Stretching zero-point energy of peracetic acid

Consider the 8 bonds of peracetic acid (SMILES CC(=O)OO), with the dihedrals O–C–O–O near 0° and C–O–O–H near 0°, leaving out all other motion: 1 is C–C (1.501 Å, a = 1.82 Å⁻¹); 2 is C–O (1.210 Å, a = 2.24 Å⁻¹); 3 is C–O (1.349 Å, a = 2.29 Å⁻¹); 4 is O–O (1.427 Å, a = 1.97 Å⁻¹); 5 is C–H (1.097 Å, a = 1.91 Å⁻¹); 6 and 7 are C–H (1.100 Å, a = 1.92 Å⁻¹); 8 is O–H (0.990 Å, a = 2.49 Å⁻¹). With Δrᵢ a bond's extension and aᵢ its Morse parameter, let xᵢ = aᵢΔrᵢ ∈ ℝ, pᵢ = −i∂/∂xᵢ and yᵢ = 1 − exp(−xᵢ). Wilson's kinetic matrix and B3LYP/def2-SVP force constants, rounded and without couplings under 0.4%, give symmetric matrices g and f. In cm⁻¹, H = p·gp + y·fy, with

p·gp = 9.31p₁² + 12.3p₂² + 12.9p₃² + 8.18p₄² + 66.1p₅² + 66.8(p₆² + p₇²) + 110p₈² − 6.9p₁p₂ − 4.3p₁p₃ − 3.6p₁p₅ − 3.2(p₁p₆ + p₁p₇) − 7.5p₂p₃ − 3.5(p₃p₄ + p₅p₆ + p₅p₇) − 1.8p₄p₈ − 3.1p₆p₇,
y·fy = 36100y₁² + 67400y₂² + 30100y₃² + 30700y₄² + 37700y₅² + 36600(y₆² + y₇²) + 27200y₈² + 6400y₁y₂ + 4700y₁y₃ − 1100y₁y₄ + 780(y₁y₆ + y₁y₇) + 410y₁y₈ + 15000y₂y₃ + 1000y₂y₄ − 2500y₂y₈ + 1800y₃y₄ + 1900(y₃y₈ + y₄y₈) + 290y₆y₇.

Bound its lowest eigenvalue E. All claims are about this model, not about experiment.

Bounds, including any figure marked "at least", are rounded outwards (lower ones down, upper ones up); within lower bounds, ε and d·η/2 are rounded up, and the bonds' energies down. The percentages below come from the printed numbers.

Uncoupled, each bond would be a Morse oscillator with energy √(gᵢᵢfᵢᵢ) − gᵢᵢ/4, in all 577.406 + 907.430 + 619.904 + 499.080 + 1562.072 + 2·1546.911 + 1702.240 = 8961.954. Since |2gᵢⱼpᵢpⱼ| ≤ ε(gᵢᵢpᵢ² + gⱼⱼpⱼ²) for ε = |gᵢⱼ|/√(gᵢᵢgⱼⱼ), and likewise for f, paying for the cross terms leaves the shares (0.277, 0.379, 0.334, 0.798, 0.873, 0.884, 0.884, 0.969) of the gᵢᵢ and (0.817, 0.727, 0.697, 0.909, 1, 0.985, 0.985, 0.896) of the fᵢᵢ. So E ≥ 275.14 + 476.77 + 299.57 + 425.17 + 1460.52 + 2·1444.29 + 1585.09 = 7410.84, and with one quantum in bond 1 the next level is at least 7957.26.

Completing a square with any vector field F(x) gives p·gp ≥ div F − F·g⁻¹F. Take F = N(y − η) for a matrix N with diagonal d, so that div F = Σdᵢ(1 − yᵢ), and put η = f⁻¹d/2. What remains is a quadratic form, and

E ≥ tr N − d·η/2 whenever f − Nᵀg⁻¹N ⪰ 0.

For N = diag(311, 646.7, 423.7, 440.7, 1483.9, 1484.2, 1484.2, 1725.1) that matrix has the pivots 22900, 20200, 11100, 4320, 3390, 2110, 5.79, 0.222, and E ≥ 7999.5 − 76.01. The choice N = √(gf) makes the matrix vanish. Its trace is half the sum of the harmonic frequencies 897.2, 1027.3, 1276.9, 1825.1, 3061.8, 3157.0, 3192.9, 3459.8, which before their rounding is at least 8949.01. It has d = (549.92, 881.10, 587.50, 497.16, 1577.98, 1562.98, 1562.98, 1729.39) and η = (0.00612, 0.00605, 0.00657, 0.00694, 0.0209, 0.0212, 0.0212, 0.0316), whose unrounded values give d·η/2 ≤ 84.94.

From above, take the product of exp(−bᵢ(1 − mᵢ)xᵢ + bᵢyᵢ), with b = (62.27, 74.02, 48.3, 61.26, 23.88, 23.41, 23.41, 15.72) and means ⟨y⟩ = m = (0.00649, 0.00619, 0.0071, 0.00699, 0.0209, 0.0212, 0.0212, 0.0315). Its energy is 4439.26 (kinetic) + 4439.69 (variances) + 85.48 (m·fm). Ritz's method multiplies it by polynomials in y. Each distance below is to the best opposite bound, 8864.07 or 8864.50, relative to the anharmonic correction 84.94.

method | bound | distance | time
N diagonal | ≥ 7923.49 | 1110% | 40 ms
N on bonds that meet (30 entries) | ≥ 8794.8 | 82% | 70 ms
N full (64 entries) | ≥ 8864.07 | 0.51% | 50 ms
degree 0 (1 function) | ≤ 8964.5 | 118% | 60 ms
degree 2 (45 functions) | ≤ 8872.6 | 10% | 70 ms
degree 4 (495 functions) | ≤ 8865.2 | 1.3% | 100 ms
degree 6 (3003 functions) | ≤ 8864.50 | 0.51% | 200 ms

Temple's inequality cannot start, since 7957.26 is 907 below the trial energy. So 8864.07 ≤ E ≤ 8864.50 for peracetic acid, and the uncoupled value is too high by at least 97.

Forcing some entries of N to zero, and maximizing its trace again, shows what the 5 kinds of pair with the largest |NᵢⱼNⱼᵢ| are worth; the loss is the fall in the lower bound. Couplings are relative to the geometric mean of the diagonal, and the correlation of the y's is the Ritz state's.

pairs | bonds | in g | in f | correlation | loss
(1,2) | C–C, C–O | −0.322 | 0.065 | −0.191 | 210
(1,3) | C–C, C–O | −0.196 | 0.071 | −0.146 | 110
(2,3) | C–O, C–O | −0.298 | 0.167 | −0.232 | 110
(3,4) | C–O, O–O | −0.170 | 0.030 | −0.101 | 66
(1,5) | C–C, C–H | −0.073 | 0 | −0.034 | 44

For other masses, recalculate the full N, and the Ritz value at degree 6 with b and m adapted to the new g. A deuteron on bond 5 makes g₅₅ = 35.61 and 8450.46 ≤ E ≤ 8450.90. A deuteron on bond 6 makes g₆₆ = 35.99 and 8454.67 ≤ E ≤ 8455.11. A deuteron on bond 8 makes g₈₈ = 58.19 and 8405.08 ≤ E ≤ 8405.51. In this model deuterium therefore prefers bond 8 (O–H), by at least 44 cm⁻¹.

Gaps and ratios use the printed bounds unless stated. Intermediate decimals and uncertified values are each rounded from full precision. The final lower bound is that of the full N, kept to eight decimals.